Three strictly correlated electrons in a dot of 14 squares

In the continuous plane, the density ρ is constant on unit squares, listed with their lowest corners: A (0,0) 0.8, B (1,0) 0.3, C (2,0) 0.2, D (3,0) 0.1, E (0,1) 0.3, F (1,1) 0.3, G (3,1) 0.1, H (0,2) 0.2, J (1,2) 0.2, K (2,2) 0.1, L (3,2) 0.1, M (0,3) 0.1, P (1,3) 0.1, Q (2,3) 0.1. Pairs at distance d repel with w = 1/√(d² + 1). V is the least mean repulsion of any plan, a joint distribution of the 3 positions with density ρ.

Bounds on V are rounded outwards (lower ones down, upper ones up), and the constant κ is rounded up. Gaps come from the printed numbers.

With ∫rρ = (4.1, 4.3) and ∫r²ρ = 18.400, the mean d² of a pair is at most (18.400 − 35.3/3) ≈ 6.633, which would need a fixed centre of mass. As w is falling and convex in d², V ≥ 1.085.

A plan on cell centres becomes a continuous one, with the same distances, when all particles slide together across their cells. This one gives V ≤ 1.289:
probability | cells | d² | repulsion, rounded
0.1 | ABJ | 1, 5, 4 | 0.707 + 0.408 + 0.447 = 1.562
0.2 | ACH | 4, 4, 8 | 0.447 + 0.447 + 0.333 = 1.227
0.1 | ADJ | 9, 5, 8 | 0.316 + 0.408 + 0.333 = 1.057
0.1 | AEG | 1, 10, 9 | 0.707 + 0.302 + 0.316 = 1.325
0.1 | AFM | 2, 9, 5 | 0.577 + 0.316 + 0.408 = 1.301
0.1 | AFP | 2, 10, 4 | 0.577 + 0.302 + 0.447 = 1.326
0.1 | AFQ | 2, 13, 5 | 0.577 + 0.267 + 0.408 = 1.252
0.1 | BEK | 2, 5, 5 | 0.577 + 0.408 + 0.408 = 1.393
0.1 | BEL | 2, 8, 10 | 0.577 + 0.333 + 0.302 = 1.212

For a lower bound, take any plan and round each coordinate up or down at random, independently and without bias, to a mesh of spacing h. That adds a variance of h²/6 on average, so if w″ ≤ κ the repulsion rises by at most κh²/6 for each pair and axis, or κh² in all. Here w″ peaks at d² = 1.5, and κ = 0.203 suffices. Whatever the plan, each cell's weight goes equally to its corners, giving node occupations m. So for any potential u on the nodes, the rounded plan costs at least the mesh bound, Σmu + min(repulsion − Σu), minimized over all their configurations. For h = 1, with an optimal u rounded:
y = 0, x = 0, 1, 2, 3, 4: m = 0.2, 0.275, 0.125, 0.075, 0.025; u = 0.359, 0.495, 0.389, 0.185, 0.041
y = 1, x = 0, 1, 2, 3, 4: m = 0.275, 0.425, 0.2, 0.1, 0.05; u = 0.521, 0.746, 0.551, 0.274, 0.072
y = 2, x = 0, 1, 2, 3, 4: m = 0.125, 0.25, 0.15, 0.075, 0.05; u = 0.416, 0.593, 0.463, 0.25, 0.053
y = 3, x = 0, 1, 2, 3, 4: m = 0.075, 0.15, 0.125, 0.075, 0.025; u = 0.212, 0.301, 0.257, 0.145, 0
y = 4, x = 0, 1, 2, 3: m = 0.025, 0.05, 0.05, 0.025; u = 0.068, 0.087, 0.068, 0.015
Rounded down, Σmu is 1.2779 and the minimum is −0.1103, with particles at (1, 0), (1, 2) and (4, 2).

Finer meshes, with upper bounds from sliding plans across cells of side h (the best of which stands for V in gap/V), give
h | nodes | mesh bound | κh², rounded up | V ≥ | V ≤ | gap/V | time
1 | 24 | 1.167 | 0.203 | 0.964 | 1.289 | 27% | 0.03 s
1/2 | 76 | 1.200 | 0.051 | 1.149 | 1.234 | 7.0% | 0.08 s
1/3 | 156 | 1.208 | 0.023 | 1.185 | 1.224 | 3.2% | 0.4 s
1/4 | 264 | 1.2118 | 0.0127 | 1.1991 | 1.2202 | 1.7% | 2 s

Averages over the finest plan (uncertified):
one electron in | the others' centre | nearest neighbour
A, around (0.5, 0.5) | (1.8, 1.9) | 1.7
B, around (1.5, 0.5) | (1.2, 1.9) | 1.6
C, around (2.5, 0.5) | (0.8, 1.8) | 2.0
D, around (3.5, 0.5) | (0.9, 1.4) | 2.7
E, around (0.5, 1.5) | (1.9, 1.4) | 1.5
F, around (1.5, 1.5) | (1.2, 1.5) | 1.6
G, around (3.5, 1.5) | (0.7, 1.3) | 2.7
H, around (0.5, 2.5) | (1.8, 0.8) | 1.9
J, around (1.5, 2.5) | (1.2, 0.6) | 2.0
K, around (2.5, 2.5) | (0.7, 0.8) | 2.3
L, around (3.5, 2.5) | (0.8, 1.0) | 2.8
M, around (0.5, 3.5) | (1.2, 0.9) | 2.5
P, around (1.5, 3.5) | (1.0, 0.8) | 2.6
Q, around (2.5, 3.5) | (0.8, 0.8) | 2.7